Classical Heisenberg spins on the breathing pyrochlore lattice, with J₁, J₂, J₃, J₄ and J₅

The infinite breathing pyrochlore lattice has sites (0,0,0), (2,2,0), (2,0,2), (0,2,2), repeated with periods (5,5,0), (5,0,5) and (0,5,5), with metric R² = x² + y² + z². Each site has a classical unit vector S in three dimensions, and H = Σ J Sᵢ·Sⱼ, counting each pair once, with couplings labelled by symmetry class.

class | R² | example | pairs per site
1 | 8 | (0,0,0) to (2,2,0) | 3/2
2 | 18 | (−3,−3,0) to (0,0,0) | 3/2
3 | 38 | (0,0,0) to (5,−3,2) | 6
4 | 50 | (0,0,0) to (−5,5,0) | 3
5 | 58 | (7,−3,0) to (0,0,0) | 3

Bound the ground-state energy per site, E₀, for (J₁, J₂, J₃, J₄, J₅) = (12, −2, 4, 1, 5), (3, 1, −1, −1, −1), (3, 2, −3, 2, −1) and (−5, 1, 1, −1, 1).

Decimal bounds are rounded outwards (lower ones down, upper ones up). The field that saturates the spins is rounded up, and gaps come from the printed bounds.

The Luttinger–Tisza method relaxes |S| = 1 on every site to ⟨|S|²⟩ = 1 on average. The energy is then a quadratic form in Fourier modes, so E₀ ≥ min λ(k), where λ is the lowest eigenvalue of Λ = ½ Σ J e^(ik·r), summed over the separations r from one sublattice to another. Here k·r = ux + vy + wz, and the sublattices are those of (0,0,0), (0,2,2), (2,0,2) and (2,2,0). The nonzero upper entries are
Λ₁₁ = J₄(cos(5u−5w) + cos(5u−5v) + cos(5v−5w))
Λ₁₂ = (1/2)J₁ e^(i(2v+2w)) + (1/2)J₂ e^(i(−3v−3w)) + (1/2)J₃(e^(i(5u+2v−3w)) + e^(i(5u−3v+2w)) + e^(i(−5u+2v−3w)) + e^(i(−5u−3v+2w))) + (1/2)J₅(e^(i(7v−3w)) + e^(i(−3v+7w)))
Λ₁₃ = (1/2)J₁ e^(i(2u+2w)) + (1/2)J₂ e^(i(−3u−3w)) + (1/2)J₃(e^(i(2u+5v−3w)) + e^(i(2u−5v−3w)) + e^(i(−3u+5v+2w)) + e^(i(−3u−5v+2w))) + (1/2)J₅(e^(i(7u−3w)) + e^(i(−3u+7w)))
Λ₁₄ = (1/2)J₁ e^(i(2u+2v)) + (1/2)J₂ e^(i(−3u−3v)) + (1/2)J₃(e^(i(2u−3v+5w)) + e^(i(2u−3v−5w)) + e^(i(−3u+2v+5w)) + e^(i(−3u+2v−5w))) + (1/2)J₅(e^(i(7u−3v)) + e^(i(−3u+7v)))
Λ₂₂ = J₄(cos(5u+5v) + cos(5u+5w) + cos(5v−5w))
Λ₂₃ = (1/2)J₁ e^(i(2u−2v)) + (1/2)J₂ e^(i(−3u+3v)) + (1/2)J₃(e^(i(2u+3v+5w)) + e^(i(2u+3v−5w)) + e^(i(−3u−2v+5w)) + e^(i(−3u−2v−5w))) + (1/2)J₅(e^(i(7u+3v)) + e^(i(−3u−7v)))
Λ₂₄ = (1/2)J₁ e^(i(2u−2w)) + (1/2)J₂ e^(i(−3u+3w)) + (1/2)J₃(e^(i(2u+5v+3w)) + e^(i(2u−5v+3w)) + e^(i(−3u+5v−2w)) + e^(i(−3u−5v−2w))) + (1/2)J₅(e^(i(7u+3w)) + e^(i(−3u−7w)))
Λ₃₃ = J₄(cos(5u+5v) + cos(5u−5w) + cos(5v+5w))
Λ₃₄ = (1/2)J₁ e^(i(2v−2w)) + (1/2)J₂ e^(i(−3v+3w)) + (1/2)J₃(e^(i(5u+2v+3w)) + e^(i(5u−3v−2w)) + e^(i(−5u+2v+3w)) + e^(i(−5u−3v−2w))) + (1/2)J₅(e^(i(7v+3w)) + e^(i(−3v−7w)))
Λ₄₄ = J₄(cos(5u+5w) + cos(5u−5v) + cos(5v+5w))

Symmetric points of the zone, with some exact eigenvalues, are:
k₁ = (0°, 0°, 0°): (6J₄ − J₁ − J₂ − 4J₃ − 2J₅)/2 (×3), (3J₁ + 3J₂ + 12J₃ + 6J₄ + 6J₅)/2
k₂ = (36°, 0°, 0°): (3J₁ − J₂ − 4J₃ − 2J₄ − 2J₅)/2, (4J₃ − J₁ − J₂ − 2J₄ − 2J₅)/2 (×2), (3J₂ + 6J₅ − J₁ − 4J₃ − 2J₄)/2
k₃ = (36°, 18°, 0°): (3J₁ − J₂ − 4J₃ − 2J₄ − 2J₅)/2, (4J₃ − J₁ − J₂ − 2J₄ − 2J₅)/2, (3J₂ + 2J₅ − J₁ − 4J₃ − 2J₄)/2, (4J₃ + 2J₅ − J₁ − J₂ − 2J₄)/2
k₄ = (18°, 18°, 18°): (2J₅ − J₁ − J₂ − 2J₄)/2 (×2), and two more

For (12, −2, 4, 1, 5), in terms of each class's mean C = ⟨Sᵢ·Sⱼ⟩, the energy per site is E = 18C₁ − 3C₂ + 24C₃ + 3C₄ + 15C₅ ≥ −63. A squared sum of the spins a, b, c, … of a cluster is never negative, and averaging it over the cluster's symmetry images constrains these means. Brackets give the classes of its pairs. Elaborate squares can do better than simple ones, but are listed only where they match the best bound from λ.
On the regular tetrahedron a (0,0,0), b (2,2,0), c (2,0,2), d (0,2,2) [all pairs in class 1], ⟨|a + b + c + d|²⟩ = 4 + 12C₁, so L₁ = 1 + 3C₁ ≥ 0.
On the 5-site cluster a (5,−5,0), b (7,−3,0), c (0,0,0), d (2,2,0), e (2,0,2) [ab, cd, ce, de in class 1; ae, be in 3; ac, bd in 4; ad, bc in 5], L₂ = ⟨|a + b + c + d + e|²⟩ = 5 + 8C₁ + 4C₃ + 4C₄ + 4C₅ ≥ 0.
On the tetrahedron a (0,−3,−3), b (7,0,−3), c (5,−5,0), d (0,0,0) [ad in 2; ac, bc in 3; cd in 4; ab, bd in 5], L₃ = ⟨|b + 2d − a − c|²⟩ = 7 − 4C₂ − 4C₄ + 2C₅ ≥ 0.
On a (−3,0,−3), b (−5,2,−3), c (0,0,0), d (−5,5,0), e (0,2,2), f (−3,5,2) [ab, ce, df in 1; ac, bd, ef in 2; ad, ae, bc, bf, cf, de in 3; af, be, cd in 4], ⟨|a − b − c + d + e − f|²⟩ = 6 − 6C₁ − 6C₂ + 12C₃ − 6C₄, so L₄ = 1 − C₁ − C₂ + 2C₃ − C₄ ≥ 0.
On the tetrahedron a (0,−3,−3), b (7,0,−3), c (5,−5,0), d (2,2,0) [ac, ad, bc, bd in 3; ab, cd in 5], ⟨|a + b + c + d|²⟩ = 4 + 8C₃ + 4C₅, so L₅ = 1 + 2C₃ + C₅ ≥ 0. So E + 67/3 = (7/3)L₁ + (3/2)L₂ + (1/2)L₃ + L₄ + 8L₅ ≥ 0.
In floating point, λ = −15, −3, −13, −19.8806 at the symmetric points. The least found is −19.8806, at k₄. A grid of N steps along each reciprocal period misses at most B(2π/N)²/8, where B sums bounds on Λ's second derivatives in those phases. With B = 363/5, the grids N = 8, 64, 8192 (refined only where needed, in interval arithmetic) each have the least λ = −19.8806, and so prove E₀ ≥ −25.5, −19.969, −19.8807, in 2 s. The eigenvector at (18°, 18°, 18°) would need |S|² = (1.81, 0.73, 0.73, 0.73) on the sublattices.
Collinear spins at azimuth k·r + φ on the site at r (one φ for each sublattice), with k = (18°, 18°, 18°), φ = (0°, 108°, 108°, 108°), all at polar angle 90° (as whenever none is given), have C = (0, 1, 0, 0, −1) and E = −18. Coplanar spins with k = (−18°, 18°, 18°), φ = (0°, 108°, 0°, 0°) and polar angles (125.5°, 91.7°, 71.5°, 71.5°) have C = (−0.0893, 0.8139, −0.0449, 0.1795, −0.9037) and E ≤ −18.1437. Noncoplanar spins, optimized in the 32-site cell with periods (10,10,0), (10,0,10), (0,10,10) (directions not listed), have C = (−0.205509, 0.938616, 0, 0.260000, −0.938616) and E ≤ −19.8142. So −19.8807 ≤ E₀ ≤ −19.8142. Relative to the size of the upper bound, the gaps were 218% (bonds), 13% (squares) and 0.34% (Luttinger–Tisza). The lower bound used only ⟨|S|²⟩ = 1, so it holds for every mode. The uniform mode has eigenvalue 57, so at magnetization M, E ≥ −19.8807 + 76.8807M², and a field h ≥ 153.77, which adds −hM, saturates the spins.

For (3, 1, −1, −1, −1), E = (9/2)C₁ + (3/2)C₂ − 6C₃ − 3C₄ − 3C₅ ≥ −18.
On the tetrahedron a (0,−3,−3), b (7,0,−3), c (7,−3,0), d (0,0,0) [ad, bc in 2; ab, ac, bd, cd in 5], ⟨|a − b − c + d|²⟩ = 4 + 4C₂ − 8C₅, so L₆ = 1 + C₂ − 2C₅ ≥ 0.
On the tetrahedron a (5,0,−5), b (0,−3,−3), c (5,−5,0), d (0,0,0) [bd in 2; ab, bc in 3; ac, ad, cd in 4], ⟨|b + d − a − c|²⟩ = 4 + 2C₂ − 4C₃ − 2C₄, so L₇ = 2 + C₂ − 2C₃ − C₄ ≥ 0.
On the sites of L₂, ⟨|c + d + 2e − 2a − 2b|²⟩ = 14 + 18C₁ − 16C₃ − 8C₄ − 8C₅, so L₈ = 7 + 9C₁ − 8C₃ − 4C₄ − 4C₅ ≥ 0. So E + 6 = (1/2)L₆ + L₇ + (1/2)L₈ ≥ 0.
Here λ = −6, −2, −4, −3 at the symmetric points. The least found is −6, at k₁.
Collinear spins with k = (0°, 0°, 0°), φ = (0°, 0°, 0°, 0°) have C = (1, 1, 1, 1, 1) and E = −6. So E₀ = −6. The gaps were 200% (bonds) and 0 (squares).

For (3, 2, −3, 2, −1), E = (9/2)C₁ + 3C₂ − 18C₃ + 6C₄ − 3C₅ ≥ −69/2.
On the regular tetrahedron a (0,−3,−3), b (−3,0,−3), c (−3,−3,0), d (0,0,0) [all pairs in class 2], ⟨|a + b + c + d|²⟩ = 4 + 12C₂, so L₉ = 1 + 3C₂ ≥ 0.
On a (0,−3,−3), b (5,2,−3), c (0,0,0), d (2,2,0), e (5,−3,2), f (2,0,2) [cd, cf, df in 1; ac, bd, ef in 2; ad, af, bc, bf, ce, de in 3; ab, ae, be in 4], ⟨|c + d + f − a − b − e|²⟩ = 6 + 6C₁ − 6C₂ − 12C₃ + 6C₄, so L₁₀ = 1 + C₁ − C₂ − 2C₃ + C₄ ≥ 0.
On a (−3,0,−3), b (−5,2,−3), c (−3,−3,0), d (0,0,0), e (−5,−3,2), f (0,2,2) [ab, ce, df in 1; ac, ad, cd in 2; ae, af, bc, bd, cf, de in 3; be, bf, ef in 4], ⟨|a − b + c + d − e − f|²⟩ = 6 − 6C₁ + 6C₂ − 12C₃ + 6C₄, so L₁₁ = 1 − C₁ + C₂ − 2C₃ + C₄ ≥ 0.
On a (5,−5,0), b (7,−3,0), c (0,0,0), d (2,2,0), e (5,−3,2), f (2,0,2) [ab, ae, be, cd, cf, df in 1; ef in 2; af, bf, ce, de in 3; ac, bd in 4; ad, bc in 5], ⟨|a + b − c − d + e − f|²⟩ = 6 + 12C₁ − 2C₂ − 8C₃ − 4C₄ − 4C₅, so L₁₂ = 3 + 6C₁ − C₂ − 4C₃ − 2C₄ − 2C₅ ≥ 0. So E + 23/2 = (3/4)L₆ + L₉ + (15/4)L₁₀ + (15/4)L₁₁ + (3/4)L₁₂ ≥ 0.
Here λ = −15/2, −19/2, −23/2, −11/2 at the symmetric points. The least found is −23/2, at k₃.
Coplanar spins with k = (0°, 36°, −18°), φ = (0°, −126°, 126°, 108°) have C = (−1/3, −1/3, 1/3, −1/3, 1/3) and E = −23/2. So E₀ = −23/2. The gaps were 200% (bonds) and 0 (squares).

For (−5, 1, 1, −1, 1), E = −(15/2)C₁ + (3/2)C₂ + 6C₃ − 3C₄ + 3C₅ ≥ −21.
On the rectangle a (5,−5,0), b (7,−3,0), c (0,0,0), d (2,2,0) [ab, cd in 1; ac, bd in 4; ad, bc in 5], ⟨|a − b − c + d|²⟩ = 4 − 4C₁ − 4C₄ + 4C₅, so L₁₃ = 1 − C₁ − C₄ + C₅ ≥ 0. So E + 10 = (3/2)L₄ + (3/2)L₅ + L₉ + (3/2)L₁₃ + (9/2)(1 − C₁) ≥ 0.
Here λ = −4, −10, −10, −7.6056 at the symmetric points. The least found is −10, at k₂ and k₃.
Collinear spins with k = (0°, 0°, 36°), φ = (0°, −72°, −72°, 0°) have C = (1, −1/3, −1/3, −1/3, −1/3) and E = −10. So E₀ = −10. The gaps were 110% (bonds) and 0 (squares).